How much frustration a ferromagnet on a six-coordinated hexagonal net survives, J = (−1, J₂, −0.5)

Spins 1/2 sit on an infinite six-coordinated hexagonal net. Its 3D cell has six sites (A1 to A6), and A5(0,0,−1) is A5 shifted by (0,0,−1) cells. Each cell's 18 bonds form three symmetry classes:
class 1, J₁ = −1: A1–A3, A1–A5(0,0,−1), A2–A4, A2–A6, A3–A5, A4–A6(0,0,−1) (making chains)
class 2, J₂ > 0: A1–A1(1,1,0), A2–A2(1,0,0), A3–A3(0,1,0), A4–A4(0,1,0), A5–A5(1,0,0), A6–A6(1,1,0) (making chains)
class 3, J₃ = −0.5: A1–A2, A1–A4(−1,0,0), A2–A3(0,−1,0), A3–A6(−1,0,0), A4–A5(0,−1,−1), A5–A6 (making chains)
H = Σ J Sᵢ·Sⱼ counts each bond once, with ħ = 1. Bound J₂*, the largest J₂ at which the fully polarized state is a ground state.

Bounds are rounded outwards (lower ones down, upper ones up), and a tiny safety margin can shift even round values. Gaps and percentages come from the printed bounds.

Let p₁, p₂, p₃ average the singlet projector Π = 1/4 − S·S by class. A cell's energy exceeds the polarized state's by 6p₁ − 6J₂p₂ + 3p₃. Three spins obey aΠ₁₂ + bΠ₂₃ ≥ Π₁₃/(1/a + 1/b) for a, b > 0, like conductances in series. The path A1–A5(0,0,−1)–A4(0,1,0)–A1(1,1,0) spans a class-2 bond. Sharing each ferromagnetic coupling among that path's symmetry copies gives 1 to its one class-1 bond and 1/4 to each of its two class-3 bonds. So J₂* ≥ 1/(1 + 2 × 4) = 1/9.

To test magnons of long wavelength, tilt the spins by small angles proportional to u = 0, 2, 0, 3, 1, 3 on A1, A2, A3, A4, A5, A6, growing by 7, 0 and 0 per cell along the axes. A bond's Π is then proportional to (Δu)², and by class Σ(Δu)² is 4 × 1² = 4, 4 × 7² = 196 and 4 × 2² + 2 × 4² = 48. So J₂* ≤ (4 + 0.5 × 48)/196 = 1/7 < 0.143.

A search for compact bound states of two, three or four magnons found none that beats one magnon.

Spread the coefficients of 6p₁ − 6J₂p₂ + 3p₃ over a cluster to make an operator W, perhaps with added terms whose weights cancel over equivalent places. If W ≥ 0, then summing its symmetry copies shows that no state lies below the polarized one, so J₂* ≥ J₂. Here are six of 50 clusters tried with tuned weights, each the best trade-off of bound and simplicity in its size range, except V, picked as a weaker contrast:
I, a square with two of its 16 neighbours: A1, A2, A3(0,−1,0), A3, A6, A1(0,−1,0)
II, a pentagon with three of its 19 neighbours: A1, A2, A4, A4(0,1,0), A1(1,1,0), A5(0,0,−1), A6(0,0,−1), A2(1,1,0)
III, a hexagon with five of its 22 neighbours: A1, A2, A6, A3(1,0,0), A2(1,1,0), A1(1,1,0), A1(1,0,0), A4, A4(0,1,0), A2(0,1,0), A3
IV, a hexagon with seven of its 23 neighbours: A1, A2, A6, A3(1,0,0), A3(1,1,0), A1(1,1,0), A2(1,1,0), A6(1,1,0), A3, A5, A3(0,−1,0), A5(1,0,0), A5(1,1,0)
V, a hexagon with seven of its 22 neighbours: A1, A2, A6, A3(1,0,0), A2(1,1,0), A1(1,1,0), A1(1,0,0), A4, A4(0,1,0), A2(0,1,0), A3, A3(0,−1,0), A6(1,1,0)
VI, a hexagon with eight of its 22 neighbours: A1, A2, A6, A3(1,0,0), A2(1,1,0), A1(1,1,0), A1(1,0,0), A4, A4(0,1,0), A2(0,1,0), A3, A3(1,1,0), A2(1,0,0), A6(1,1,0)
The table has the best J₂ at which a search by Newton's method certified each, to 0.001, with the number of free weights in brackets.
cluster | sites | equal weights | tuned weights | added pair terms | added four-site terms | gap relative to 0.143 | seconds
I | 6 | 0.090 | 0.111 (3) | 0.111 (5) | none free | 22% | 0.3
II | 8 | 0.063 | 0.111 (7) | 0.111 (12) | 0.111 (27) | 22% | 1
III | 11 | 0.075 | 0.112 (12) | 0.127 (34) | not run | 11% | 12
IV | 13 | 0.052 | 0.122 (16) | 0.134 (46)* | not run | 6.3% | 54
V | 13 | 0.091 | 0.116 (16) | 0.134 (48) | not run | 6.3% | 39
VI | 14 | 0.096 | 0.124 (18) | 0.137 (60) | not run | 4.2% | 49
A * after a bound marks a search that stopped early.

At J₂ = 0.11, number the sites of I from 1 to 6 and share out these weights evenly:
Π, class 1, total 6: 5.96 over 1–4; 0.01 over 2–5; 0.03 over 3–6
Π, class 2, total −0.66: −0.66 over 3–4
Π, class 3, total 3: 1.5 over 1–2; 1.5 over 2–3
Interval Cholesky factorization proves W ≥ 0.0032 outside the polarized multiplet, where it vanishes, so J₂* ≥ 0.11. The table's 0.111 comes from a separate certificate at that J₂, with the weights tuned to seven decimals.

The best lower bound is the table's entry for VI with added pair terms, whose certificate isn't printed. So 0.137 ≤ J₂* ≤ 0.143. Cluster VI closes 81% of the distance from 1/9 to 0.143. No state tried beats the single magnon's 0.143, but the bounds leave room for one.